A quantum dot of 24 unit cubes in three layers

Layer 1:
· · A · ·
· B C D ·
E F G H ·

Layer 2:
· · I J ·
K L M N ·
O P Q R ·

Layer 3:
· · · · ·
· · S T U
· · V W X

Layers are stacked along z, with x to the right and y up the page. Bound the lowest eigenvalue λ of the continuum −∇² in the union of A to X, with ψ = 0 on its surface. Which shared faces matter most to the lower bound?

Bounds are rounded outwards (lower ones down, upper ones up). Gaps and losses come from the printed bounds.

Enlarging the dot lowers λ, so the enclosing 5×3×3 box gives λ ≥ π²(1/25 + 1/9 + 1/9) ≥ 2.588. The ball of the same volume 24, with a radius just under 1.7895, lies lower too (Faber–Krahn), so λ ≥ π²/1.7895² ≥ 3.082. Along a wall-to-wall chord of length ℓ, the kinetic energy is at least π²/ℓ² per unit probability. Summed over the axis-parallel chords through a point, 1/ℓ² is 1/16 + 1/9 + 1/9 = 41/144 in G, M, N, Q and R; 1/9 + 1/9 + 1/9 = 1/3 in C; 1/16 + 1/9 + 1/4 = 61/144 in H; 1/9 + 1/9 + 1/4 = 17/36 in D, S, T, V and W; 1/16 + 1/4 + 1/4 = 9/16 in F, L, O and P; 1/9 + 1/4 + 1/4 = 11/18 in B and I; and no less in A, E, J, K, U and X. So λ ≥ 41π²/144 ≥ 2.810.

A plane section, which costs at least its own lowest level (certified separately), can replace two of the chords. Each cube then pays for its section and for the chord normal to it.

normal | sections and their lower bounds | a cheapest cube | λ ≥
x | ACGIMQSV 2.72; DHJNRTW 3.26; BFLP 4.93; EKO 9.58; UX 12.33 | G: 2.72 + π²/16 | 3.33
y | EFGHOPQRVWX 2.51; BCDKLMNSTU 2.65; AIJ 9.58 | G: 2.51 + π²/9 | 3.60
z | IJKLMNOPQR 2.53; ABCDEFGH 3.21; STUVWX 3.56 | M: 2.53 + π²/9 | 3.62

The inscribed 3×2×2 box BCDFGHLMNPQR gives λ ≤ 11π²/18 ≤ 6.032. A better trial state mixes the normalized ground states of four boxes, each extended by zero: u₁ on BCDFGHLMNPQR (3×2×2, level 6.032), u₂ on CDGHMNQRSTVW (2×2×3, level 6.032), u₃ on ACGIMQ (1×3×2, level 13.44) and u₄ on IJMNQR (2×3×1, level 13.44). Where they overlap, (∫uᵢuⱼ, ∫∇uᵢ·∇uⱼ) is (0.656, 3.06) for u₁u₂; (0.580, 2.71) for u₁u₃ and u₂u₄; (0.394, 1.84) for u₁u₄ and u₂u₃; (0.360, 2.18) for u₃u₄. These are rounded to the safe side, and ψ = 10u₁ + 10u₂ + u₃ + u₄ has ∫ψ² ≥ 372.88 and ∫|∇ψ|² ≤ 2031.64, so λ ≤ 5.449.

Hersch's method gives each shared face its own number p, and adds p∫ψ² over that face to the energy on one side and −p∫ψ² on the other, which changes nothing in total. Each cube then separates into intervals with these Robin coefficients at their ends (∞ at walls), and λ is at least the lowest cube's level. The table gives each interval's two coefficients and its ground state, with rounded constants and coordinates measured within the cube, and adds up the exact levels, each rounded down.

cube | x ends: ground state | y | z | level ≥
A | (∞, ∞): sin(πx) | (−2.2, ∞): sinh(2.14(1−y)) | (∞, −1.2): sinh(0.790z) | 9.86 − 4.58 − 0.63 = 4.65
B | (∞, −0.8): sin(0.759x) | (0, ∞): cos(πy/2) | (∞, −0.5): sin(1.17z) | 0.57 + 2.46 + 1.35 = 4.38
C | (0.8, 0.7): cos(1.15x − 0.61) | (0.2, 2.2): sin(1.22(1−y) + 0.51) | (∞, −0.4): sin(1.26z) | 1.32 + 1.49 + 1.59 = 4.40
D | (−0.7, ∞): sin(0.921(1−x)) | (0.4, ∞): sin(1.79(1−y)) | (∞, −0.8): sin(0.759z) | 0.84 + 3.20 + 0.57 = 4.61
E | (∞, −2.5): sinh(2.46x) | (∞, ∞): sin(πy) | (∞, −0.7): sin(0.921z) | −6.08 + 9.86 + 0.84 = 4.62
F | (2.5, −0.5): sin(0.667x + 0.26) | (∞, 0): sin(πy/2) | (∞, −0.4): sin(1.26z) | 0.44 + 2.46 + 1.59 = 4.49
G | (0.5, 0.4): cos(0.914x − 0.50) | (∞, −0.2): sin(1.43y) | (∞, −0.4): sin(1.26z) | 0.83 + 2.05 + 1.59 = 4.47
H | (−0.4, ∞): sin(1.26(1−x)) | (∞, −0.4): sin(1.26y) | (∞, −0.5): sin(1.17z) | 1.59 + 1.59 + 1.35 = 4.53
I | (∞, 1.1): sin(2.06x) | (−2.1, ∞): sinh(2.03(1−y)) | (1.2, ∞): sin(2.09(1−z)) | 4.24 − 4.12 + 4.37 = 4.49
J | (−1.1, ∞): sinh(0.553(1−x)) | (−2.3, ∞): sinh(2.25(1−y)) | (∞, ∞): sin(πz) | −0.31 − 5.06 + 9.86 = 4.49
K | (∞, −2.4): sinh(2.36x) | (−0.8, ∞): sin(0.759(1−y)) | (∞, ∞): sin(πz) | −5.56 + 0.57 + 9.86 = 4.87
L | (2.4, −1.4): sinh(1.35x + 0.64) | (0.2, ∞): sin(1.69(1−y)) | (0.5, ∞): sin(1.84(1−z)) | −1.82 + 2.85 + 3.37 = 4.40
M | (1.4, 0.5): cos(1.23x − 0.85) | (0.2, 2.1): sin(1.21(1−y) + 0.52) | (0.4, 1.4): cos(1.19z − 0.32) | 1.52 + 1.46 + 1.41 = 4.39
N | (−0.5, ∞): sin(1.17(1−x)) | (0.3, 2.3): sin(1.29(1−y) + 0.51) | (0.8, 0.8): cos(1.19z − 0.59) | 1.35 + 1.66 + 1.40 = 4.41
O | (∞, −1.8): sinh(1.68x) | (∞, 0.8): sin(1.96y) | (0.7, ∞): sin(1.92(1−z)) | −2.82 + 3.83 + 3.68 = 4.69
P | (1.8, −1): sinh(0.893x + 0.54) | (∞, −0.2): sin(1.43y) | (0.4, ∞): sin(1.79(1−z)) | −0.80 + 2.05 + 3.20 = 4.45
Q | (1, 0.3): cos(1.04x − 0.76) | (∞, −0.2): sin(1.43y) | (0.4, 1.2): cos(1.14z − 0.34) | 1.08 + 2.05 + 1.31 = 4.44
R | (−0.3, ∞): sin(1.35(1−x)) | (∞, −0.3): sin(1.35y) | (0.5, 0.3): cos(0.861z − 0.53) | 1.82 + 1.82 + 0.74 = 4.38
S | (∞, 0.3): sin(1.74x) | (0.2, ∞): sin(1.69(1−y)) | (−1.4, ∞): sinh(1.14(1−z)) | 3.03 + 2.85 − 1.31 = 4.57
T | (−0.3, 2.9): sin(0.948(1−x) + 0.32) | (0.3, ∞): sin(1.74(1−y)) | (−0.8, ∞): sin(0.759(1−z)) | 0.89 + 3.03 + 0.57 = 4.49
U | (−2.9, ∞): sinh(2.88(1−x)) | (0.2, ∞): sin(1.69(1−y)) | (∞, ∞): sin(πz) | −8.31 + 2.85 + 9.86 = 4.40
V | (∞, 0.3): sin(1.74x) | (∞, −0.2): sin(1.43y) | (−1.2, ∞): sinh(0.790(1−z)) | 3.03 + 2.05 − 0.63 = 4.45
W | (−0.3, 2.7): sin(0.927(1−x) + 0.33) | (∞, −0.3): sin(1.35y) | (−0.3, ∞): sin(1.35(1−z)) | 0.85 + 1.82 + 1.82 = 4.49
X | (−2.7, ∞): sinh(2.67(1−x)) | (∞, −0.2): sin(1.43y) | (∞, ∞): sin(πz) | −7.16 + 2.05 + 9.86 = 4.75

Hence λ ≥ 4.38, set by B and R, which beats the planes' 3.62. Subdividing tightens this. Each row below uses the optimal p on its grid for the lower bound, and Rayleigh–Ritz with piecewise triquadratic functions for the upper one. Graded parts grow as 1:3:5 from both ends.

parts per side | numbers p | functions | lower | upper | gap/upper | time
1 | 41 | 89 | 4.45 | 4.83 | 7.9% | 20 ms
2 equal | 452 | 1083 | 4.55 | 4.77 | 4.6% | 0.1 s
4 equal | 4112 | 10391 | 4.64 | 4.75 | 2.3% | 1.6 s
4 graded | 4112 | 10391 | 4.671 | 4.741 | 1.5% | 1.5 s
6 graded | 14436 | 37139 | 4.701 | 4.737 | 0.76% | 22 s

The undivided cubes give 4.455 with optimal p. Here one face at a time is held at p = 0, a plain Neumann cut, and the others are re-optimized.

face | size of its best p | λ ≥ | loss
I–M | 2.12 | 4.153 | 0.302
M–S | 1.50 | 4.224 | 0.231
L–M | 1.36 | 4.246 | 0.209
J–N | 2.27 | 4.316 | 0.139
A–C | 2.26 | 4.318 | 0.137
Q–V | 1.15 | 4.361 | 0.094
P–Q | 1.00 | 4.376 | 0.079
C–M | 0.46 | 4.398 | 0.057
B–C | 0.85 | 4.405 | 0.050
M–N | 0.43 | 4.406 | 0.049
N–T | 0.76 | 4.410 | 0.045
C–D | 0.78 | 4.410 | 0.045
D–N | 0.78 | 4.411 | 0.044
T–U | 2.88 | 4.417 | 0.038

No other face costs more than the last row. The largest p, 2.88 at T–U, isn't the most needed: its two cubes hold 2.5% of the best trial state, and those of I–M hold 23%.